A parabolic quantum dot with Dresselhaus coupling in a magnetic field

An electron in the continuum plane has H = ½π² + 1.125r² + 1.25(σ_xπ_x − σ_yπ_y) + σ_z, with π = p + 2(−y, x) for a field B = 4, Pauli matrices σ and ħ = m = e = 1. Enclose E, the lowest level with J = L_z − σ_z/2 = −5/2.

Bounds, including intermediate ones, are rounded outwards (lower ones down, upper ones up). Relative gaps and percentages come from the printed numbers.

The Fock–Darwin frequencies are Ω = √(2.25 + 4) = 2.5 and Ω ± B/2 = 4.5 and 0.5. With n₊ and n₋ circular quanta, L_z = n₊ − n₋ and the energy is 2.5 + 4.5n₊ + ½n₋ + σ_z. The coupling raises n₊ while turning ↓ to ↑, with the squared element (1.25·4.5)²(n₊ + 1)/2.5 = (405/32)(n₊ + 1), and raises n₋ while turning ↑ to ↓, with (5/32)(n₋ + 1). The sector is a chain with energies aᵢ and bonds bᵢ from i to i + 1:
i | n₊, n₋, spin | aᵢ | bᵢ²
0 | 0, 2, ↑ | 4.5 | 0.46875
1 | 0, 3, ↓ | 3 | 405/32
2 | 1, 3, ↑ | 9.5 | 0.625
3 | 1, 4, ↓ | 8 | 25.3125
4 | 2, 4, ↑ | 14.5 | 0.78125
5 | 2, 5, ↓ | 13 | 37.96875
6 | 3, 5, ↑ | 19.5 | 0.9375
7 | 3, 6, ↓ | 18 | 50.625

Read as a gauge field, the coupling costs 1.5625, and the diamagnetic inequality gives H ≥ 1.5 − 1.5625 − 1 = −1.0625. Completing a square on each mode instead leaves 2.5 − 1 − 2.8125 for ↓ and 2.5 + 1 − 0.3125 for ↑, so H ≥ −1.3125.

Cutting the chain gives upper bounds. For lower bounds, Cauchy–Schwarz trades each bond b of the tail for shifts −w and −b²/w of its two sites. If the tail then stays above ε, there are at most as many levels below ε as negative pivots dᵢ = aᵢ − ε − bᵢ²/dᵢ₊₁.

Keep 3 sites, with w alternating between 0.16 and 2.6 from b₂ on. Site 3 becomes 8 − 2.6 − 0.625/0.16 ≥ 1.493, and site 4 becomes 14.5 − 0.16 − 25.3125/2.6 ≥ 4.604. Every two sites these rise by 4.0 and 0.13. At ε = 1.283:
  d₂ = 8.217 − 0.16 ≈ 8.057
  d₁ = 1.717 − (405/32)/8.057 ≈ 0.14616
  d₀ = 3.217 − 0.46875/0.14616 ≈ 0.0099
With no negative pivots, E ≥ 1.283. The plain cut at ε = 1.309 has
  d₂ = 8.191
  d₁ = 1.691 − (405/32)/8.191 ≈ 0.14586
  d₀ = 3.191 − 0.46875/0.14586 ≈ −0.023
With one negative pivot, E ≤ 1.309.

Keep 6 sites, with w alternating between 2.6 and 0.067 from b₅ on. Site 6 becomes 19.5 − 0.067 − 37.96875/2.6 ≥ 4.829634, and site 7 becomes 18 − 2.6 − 0.9375/0.067 ≥ 1.407462. Every two sites these rise by 0.13 and 2.7. At ε = 1.287964:
  d₅ = 11.712036 − 2.6 ≈ 9.112036
  d₄ = 13.212036 − 0.78125/9.112036 ≈ 13.1262978
  d₃ = 6.712036 − 25.3125/13.1262978 ≈ 4.7836552
  d₂ = 8.212036 − 0.625/4.7836552 ≈ 8.08138277
  d₁ = 1.712036 − (405/32)/8.08138277 ≈ 0.14593644
  d₀ = 3.212036 − 0.46875/0.14593644 ≈ 0.000021
With no negative pivots, E ≥ 1.287964. The plain cut at ε = 1.287977 has
  d₅ = 11.712023
  d₄ = 13.212023 − 0.78125/11.712 ≈ 13.145318
  d₃ = 6.712023 − 25.3125/13.145318 ≈ 4.7864325
  d₂ = 8.212023 − 0.625/4.7864325 ≈ 8.08144558
  d₁ = 1.712023 − (405/32)/8.08144558 ≈ 0.145935612
  d₀ = 3.212023 − 0.46875/0.145935612 ≈ −0.0000100
With one negative pivot, E ≤ 1.287977.

In exact arithmetic, with gaps relative to the oscillator energy 2.5:
sites | first w | lower | upper | relative gap | seconds
1 | 4.2 | 0.2 | 4.6 | 1.8 | 0.02
2 | 2.6 | 0.2 | 2.8 | 1.0 | 0.04
3 | 0.16 | 1.283 | 1.309 | 0.010 | 0.04
4 | 2.6 | 1.2846 | 1.2939 | 0.0037 | 0.04
5 | 0.086 | 1.287964 | 1.288018 | 2.2e-5 | 0.04
6 | 2.6 | 1.287964 | 1.287977 | 5.2e-6 | 0.05
8 | 2.6 | 1.2879675983 | 1.2879676047 | 2.6e-9 | 0.04

The eigenstate's weights on sites 0 to 5 are about 0.0365, 0.8030, 0.1556, 0.0042, 6.2e-4 and 5.3e-6 (uncertified). The unrounded weights of all sites give ⟨σ_z⟩ ≈ −0.615. Second-order perturbation theory from site 1 gives 3 − 0.46875/1.5 − (405/32)/6.5 ≈ 0.740, which is below the best lower bound by 22% of 2.5.

The lowest level at six values of J:
J | without the coupling | lower | upper
3/2 | 6 | 3.25337 | 3.25338
1/2 | 1.5 | −0.07409 | −0.07408
−1/2 | 2 | 0.37864 | 0.37865
−3/2 | 2.5 | 0.83269 | 0.83270
−5/2 | 3 | 1.28796 | 1.28797
−7/2 | 3.5 | 1.74435 | 1.74436
Of these, J = 1/2 is the lowest.